Do 6dσ and 6fσ cross in BHe⁶⁺?

An electron in ℝ³ has H = −½Δ − 5/r_A − 2/r_B in atomic units, with A and B fixed R apart. In ξ = (r_A+r_B)/R and η = (r_B−r_A)/R, the level 6dσ has axial angular momentum m = 0, 3 nodes in ξ and 2 nodes in η, and 6fσ has m = 0, 2 nodes in ξ and 3 nodes in η (the names are those of the united atom). Are their energies E(R) ever equal?

Bounds are rounded outwards (lower ones down, upper ones up). The column "apart by at least" and the percentage come from the printed bounds.

6dσ starts from charge 7's 6d as −49/72 − (7/162)R². 4sσ, 5pσ and 6dσ never cross, so at large R they end at −25/32 (n = 4 on A), −1/2 (n = 5 on A) and −25/72 (n = 6 on A), 6dσ with parabolic numbers n₁ = 3, n₂ = 2. There it is about −25/72 − 2/R + 18/(5R²).
6fσ starts from charge 7's 6f as −49/72 − 0.01440R². 3sσ, 4pσ, 5dσ and 6fσ never cross, so at large R they end at −25/18 (n = 3 on A), −25/32 (n = 4 on A), −1/2 (n = 5 on A) and −25/72 (n = 6 on A), 6fσ with parabolic numbers n₁ = 2, n₂ = 3. There it is about −25/72 − 2/R − 18/(5R²).
These series put 6dσ lower at small R and 6fσ lower at large R.

With E = −2p²/R², 2r_Ar_B(H−E) is the sum of X = −∂(ξ²−1)∂ + p²(ξ²−1) − 7Rξ on ξ > 1 and Y = −∂(1−η²)∂ + p²(1−η²) − 3Rη on |η| < 1. 6dσ pairs X's fourth eigenvalue α with Y's third β, and 6fσ the third with the fourth. As α + β grows with p and vanishes at the level, a level is above a trial energy exactly when its α + β > 0 there. On Laguerre and Legendre series, X and Y are diagonal plus a sum of squares. Dropping the squares beyond a cut gives exact floors under α and β, and zeroing the coefficients beyond it gives ceilings.
At R = 1.5 and p = 0.91, 6dσ has α ≤ −7.1 and β ≤ 6.9, so α + β ≤ −0.2; 6fσ has α ≥ −12.4 and β ≥ 12.6, so α + β ≥ 0.2. So 6dσ < −2(0.91/1.5)² < 6fσ.
At R = 2 and p = 1.23, 6dσ has α ≥ −7.1 and β ≥ 7.5, so α + β ≥ 0.4; 6fσ has α ≤ −13.38 and β ≤ 13.14, so α + β ≤ −0.24. So 6fσ < −2(1.23/2)² < 6dσ.
Hence they cross between 1.5 and 2. At 2, cuts at N Laguerre and L Legendre terms give:
N | L | 6fσ | 6dσ | apart by at least | time
5 | 5 | [−0.807, −0.762] | [−0.877, −0.727] | overlap | 10 ms
6 | 5 | [−0.807, −0.763] | [−0.778, −0.735] | overlap | 10 ms
7 | 7 | [−0.7687, −0.7685] | [−0.7361, −0.7360] | 0.0324 | 10 ms

Bisecting [1.5, 2], with cuts that enclose each level to 1/30 of their difference before rounding:
R | 6dσ | 6fσ | lower | N, L (each the larger of the two levels')
1.8 | [−0.7437, −0.7434] | [−0.7513, −0.7511] | 6fσ | 7, 7
1.6 | [−0.749, −0.748] | [−0.734, −0.733] | 6dσ | 8, 7
1.7 | [−0.7465, −0.7463] | [−0.7424, −0.7422] | 6dσ | 8, 7
1.75 | [−0.7450, −0.7449] | [−0.7468, −0.7466] | 6fσ | 8, 8
1.72 | [−0.7459, −0.7458] | [−0.7441, −0.7440] | 6dσ | 8, 8
1.74 | [−0.74527, −0.74526] | [−0.74582, −0.74580] | 6fσ | 8, 8
1.73 | [−0.74555, −0.74554] | [−0.74493, −0.74491] | 6dσ | 8, 8
1.735 | [−0.745405, −0.745404] | [−0.745368, −0.745367] | 6dσ | 8, 9
A crossing lies in [1.735, 1.74], a range of 0.29%. The product RE falls as R grows, by the virial theorem, so the energy there is between 1.74×(−0.74527)/1.735 ≥ −0.7475 and 1.735×(−0.7454)/1.74 ≤ −0.7432, using long cuts for 6dσ's floor at 1.74 and its ceiling at 1.735.

There, uncertified, 6dσ has kinetic energy 0.696, ⟨ξ⟩ = 3.07 and ⟨η⟩ = −0.27 in its eigenfunctions of X and Y, and 6fσ has 0.900, 2.86 and −0.12, so the slopes differ by 0.204/1.74 ≈ 0.12. Both have m = 0, yet the non-crossing rule fails, because α is a further conserved quantity: about −7.20 for 6dσ and −12.8 for 6fσ.

Since RE falls, on a stretch [x, y] the difference 6dσ − 6fσ is at least (y × 6dσ's floor at y − x × 6fσ's ceiling at x)/y:
on [3.31, 4], (3.31×0.8 − 4×0.65)/4 ≥ 0.0120;
on [2.86, 3.31], (2.86×0.8 − 3.31×0.68)/3.31 ≥ 0.0112;
on [2.56, 2.86], (2.56×0.8 − 2.86×0.7)/2.86 ≥ 0.0160;
on [2.35, 2.56], (2.35×0.791 − 2.56×0.71)/2.56 ≥ 0.0161;
on [2.21, 2.35], (2.21×0.783 − 2.35×0.721)/2.35 ≥ 0.0153;
on [2.11, 2.21], (2.11×0.777 − 2.21×0.727)/2.21 ≥ 0.0148;
on [2.028, 2.11], (2.028×0.77 − 2.11×0.732)/2.11 ≥ 0.00807;
on [2, 2.028], (2×0.768 − 2.028×0.735)/2.028 ≥ 0.0223.
That excludes a crossing from 2 to 4.